Ground-state phase diagram of the Ising model on the ruby lattice

The infinite ruby lattice has sites (−1,−1), (2,−1), (1,1), (3,1), (−1,2), (1,3), repeated with periods (5,0) and (0,5), with metric R² = x² + xy + y². Each site has a spin σ = ±1, and H = Σ J σᵢσⱼ − Σ h σᵢ, counting each pair once, with couplings labelled by symmetry class.

class | R² | example | pairs per site
1 | 3 | (2,−1) to (1,1) | 1
2 | 4 | (1,1) to (3,1) | 1
6 | 13 | (1,1) to (4,2) | 2

Bound the ground-state energy per site, E₀, for all real J₁, J₂, J₆ and h.

With spatial averages M = ⟨σ⟩ and C = ⟨σᵢσⱼ⟩, the energy per site is E = −hM + J₁C₁ + J₂C₂ + 2J₆C₆. An inequality that holds in every state of a small cluster can be averaged over all the cluster's symmetry images. That makes it a linear constraint on these moments in any configuration, periodic or not. Below, a, b, c, … are the values on a cluster's sites, in order, and brackets give the classes of their pairs. A star marks the image under reversal of all spins.

On the pair a (1,1), b (4,2) [in class 6], L₁ = ⟨(1−a)(1−b)⟩ = 1 − 2M + C₆ ≥ 0.
On (1,1), (3,1) [in class 2], L₂ = ⟨(1−a)(1−b)⟩ = 1 − 2M + C₂ ≥ 0.
On (2,−1), (1,1) [in class 1], L₃ = ⟨(1−a)(1−b)⟩ = 1 − 2M + C₁ ≥ 0.
On the triangle a (1,1), b (3,1), c (−1,2) [ac in class 1; ab in 2; bc in 6], ⟨(b+c−a)²⟩ = 3 − 2C₁ − 2C₂ + 2C₆ ≥ 1, as the sum is odd, so L₄ = 1 − C₁ − C₂ + C₆ ≥ 0.
On the sites of L₄, (a+b−c)² ≥ 1 gives L₅ = 1 − C₁ + C₂ − C₆ ≥ 0.
On (1,1), (4,2), (2,4) [bc in 2; ab, ac in 6], (b+c−a)² ≥ 1 gives L₆ = 1 + C₂ − 2C₆ ≥ 0.
On the sites of L₆, (a+b+c)² ≥ 1 gives L₇ = 1 + C₂ + 2C₆ ≥ 0.
On (1,1), (3,1), (1,3) [all pairs in class 2], (a+b+c)² ≥ 1 gives L₈ = 1 + 3C₂ ≥ 0.
On the sites of L₄, (a−b+c)² ≥ 1 gives L₉ = 1 + C₁ − C₂ − C₆ ≥ 0.
On the sites of L₄, (a+b+c)² ≥ 1 gives L₁₀ = 1 + C₁ + C₂ + C₆ ≥ 0.

These and their starred images enclose a polytope with 12 vertices, listed here up to reversal. As E is linear, its least value at a vertex bounds E₀ from below.

vertex | k with Lₖ = 0 | M | C₁ | C₂ | C₆ | E
I | 1, 2, 3, 4, 5, 6, 9 | 1 | 1 | 1 | 1 | J₁ + J₂ + 2J₆ − h
II | 2, 5, 6, 8 | 1/3 | 1/3 | −1/3 | 1/3 | (J₁ − J₂ + 2J₆ − h)/3
III | 1, 2, 3, 7, 8, 10 | 1/3 | −1/3 | −1/3 | −1/3 | (−J₁ − J₂ − 2J₆ − h)/3
IV | 1, 1*, 3, 3*, 4, 7, 9, 10 | 0 | −1 | 1 | −1 | J₂ − J₁ − 2J₆
V | 2, 3, 6, 8 | 1/3 | −1/3 | −1/3 | 1/3 | (2J₆ − J₁ − J₂ − h)/3
VI | 3, 3*, 6, 8, 9, 10 | 0 | −1 | −1/3 | 1/3 | (2J₆ − 3J₁ − J₂)/3
VII | 1, 2, 4, 5, 7, 8 | 1/3 | 1 | −1/3 | −1/3 | (3J₁ − J₂ − 2J₆ − h)/3

Periodic structures realize these:
I: σ = +1 everywhere.
II: σ = −1 only where 2x − y ≡ 4 mod 5 (6-site cell).
III: σ = −1 only where x ≡ 2, 3 mod 5 (6-site cell).
IV: σ = −1 only where x ≡ 1, 3 mod 5 (6-site cell).
V: σ = −1 only at (−1,−3), (1,−2), (1,1), (2,4), with periods (5,0), (−5,10) (12-site cell).
VI: σ = −1 only where y ≡ 1, 4, 7, 8 mod 10 (12-site cell).
VII: σ = −1 only where x − y ≡ 0 mod 3 (18-site cell).

As all 12 are realized, the bound is always exact. A realized vertex is a ground state wherever no adjacent vertex (in brackets) is lower, for example:
V: 2J₁ + 2J₂ + 2J₆ ≥ h (I), J₁ ≥ 0 (II), J₆ ≤ 0 (III), h ≥ 2J₁ (VI).
VI: 6J₁ + 4J₂ + 4J₆ ≥ 3h (I), 6J₁ + 4J₂ + 4J₆ + 3h ≥ 0 (I*), 2J₁ ≥ 4J₆ + h (III), 2J₁ + h ≥ 4J₆ (III*), J₂ ≥ 2J₆ (IV), 2J₁ ≥ h (V), 2J₁ + h ≥ 0 (V*).
VII: 2J₂ + 4J₆ ≥ h (I), 2J₆ ≥ J₁ (II), J₁ ≤ 0 (III), 4J₂ + h ≥ 6J₁ + 4J₆ (IV), h ≥ 0 (VII*).

The last table starts from the box in which each moment has its own range, and admits the Lₖ by cluster size. It counts the region's vertices and those that a structure realizes. The searches whose results were kept took 0.01 s, with candidate clusters and inequalities already listed.

inequalities | vertices | realized | relative volume
none | 16 | 2 | 12.6
up to 2 sites | 9 | 3 | 3.16
up to 3 sites | 12 | 12 | 1.00